The transverse-field Ising model on a closed ladder of 4 rungs with crossed diagonals, at Γ = 2

With Pauli matrices on 8 sites, H = C − Γ Σ Xᵢ and C = Σ J ZᵢZⱼ over 20 bonds:
J = 1 on 1–2, 1–4, 1–8, 2–3, 2–5, 3–4, 3–6, 4–7, 5–6, 5–8, 6–7, 7–8
J = −1 on 1–5, 1–6, 2–6, 2–7, 3–7, 3–8, 4–5, 4–8
Bound the lowest energy E₀.

Bounds are rounded outwards (lower ones down, upper ones up), and the values g(b) are rounded down before they are summed. Errors come from the printed bounds.

C is least, −12, in 2 configurations, such as {1,3,5,7} down, which frustrates 1–6, 2–7, 3–8, 4–5. So −12 − 8×2 = −28 ≤ E₀ ≤ −16, the energy with every X = 1. Give each site half of its bonds' energy, of size at most ½Σ|J|. Xᵢ anticommutes with that, so E₀ ≥ −8×√(2² + 2.5²) ≥ −25.613. That ignores frustration. Sharing out only 0.6C, and bounding the rest by C's minimum, E₀ ≥ −0.4×12 − 8×√(2² + 1.5²) ≥ −24.800.

No off-diagonal element is positive, so E₀ ≥ min Hψ/ψ over configurations, for any ψ > 0 (Barta). Take ψ = r^(C/2) with r = 0.795. If flipping site i raises C by 2bᵢ, then Hψ/ψ = Σ g(bᵢ) with g(b) = −b/2 − 2×0.795ᵇ, which is at least −3.136 at b = 5, −2.505 at 3, −2.09 at 1, −2.016 at −1, −2.481 at −3, −3.798 at −5. The worst configuration at each value of C:
C | configurations | down spins of the worst | Hψ/ψ
−12 | 2 | {1,3,5,7} | 8g(3) ≥ −20.04
−8 | 4 | {1,4,5,6} | 4g(3) + 4g(1) ≥ −18.38
−6 | 32 | {1,3,5} | g(5) + 2g(3) + 4g(1) + g(−3) ≥ −18.987
−4 | 46 | {1,3,4,5} | 2g(5) + 2g(1) + 4g(−1) ≥ −18.516
−2 | 32 | {3,4,5} | 3g(3) + g(1) + 3g(−1) + g(−3) ≥ −18.134
0 | 24 | {1,3} | 2g(3) + 2g(1) + 2g(−1) + 2g(−3) ≥ −18.184
2 | 32 | {1,2,5} | g(3) + 3g(1) + g(−1) + 3g(−3) ≥ −18.234
4 | 46 | {1,2,3,5} | 4g(1) + 2g(−1) + 2g(−5) ≥ −19.988
6 | 32 | {1,2,3} | g(3) + 4g(−1) + 2g(−3) + g(−5) ≥ −19.329
8 | 4 | {2,3,5,6} | 4g(−1) + 4g(−3) ≥ −17.988
12 | 2 | {1,2,3,4} | 8g(−3) ≥ −19.848
So Barta's bound is E₀ ≥ −20.04.

The eigenvector certifies −18.44540 ≤ E₀ ≤ −18.44539. It has mean X ≈ 0.84, and weight ≈ 0.16 on the 2 minima of C. Optimized Barta and Rayleigh bounds, with sizes counted after symmetry, and errors from that upper end relative to the 2.44539 that it gains below −16:
  log ψ ∝ C (1 parameter): −20.025 (65%) and −18.337 (4.4%)
  a weight per bond (4 parameters): −18.895 (18%) and −18.432 (0.55%)
  + ZᵢZⱼ at distance 2 (6 parameters): −18.710 (11%) and −18.4427 (0.11%)
  + any function of each bᵢ (9 parameters): −18.543 (4.0%) and −18.44451 (0.036%)
Minimizing ⟨H⟩ subject only to ⟨O†O⟩ ≥ 0 needs no enumeration. It gives −18.710 (11%; 19 moments) with O spanned by 1 and single Paulis, −18.710 (11%; 47 moments) with bond ZZ too and −18.4479 (0.10%; 287 moments, 0.4 s) with all bond strings.

The two simple lower bounds at other fields, each retuned, with wC shared out among the sites and the rest bounded by C's minimum:
Γ | w | anticommutation ≥ | r | Barta ≥ | E₀ ≤
0.25 | 0.1 | −13.63 | 0.51 | −12.27 | −12.08
1 | 0.3 | −18.40 | 0.689 | −14.62 | −13.38
3 | 0.9 | −31.20 | 0.8518 | −26.84 | −25.62
10 | 1 | −82.47 | 0.9514 | −80.90 | −80.49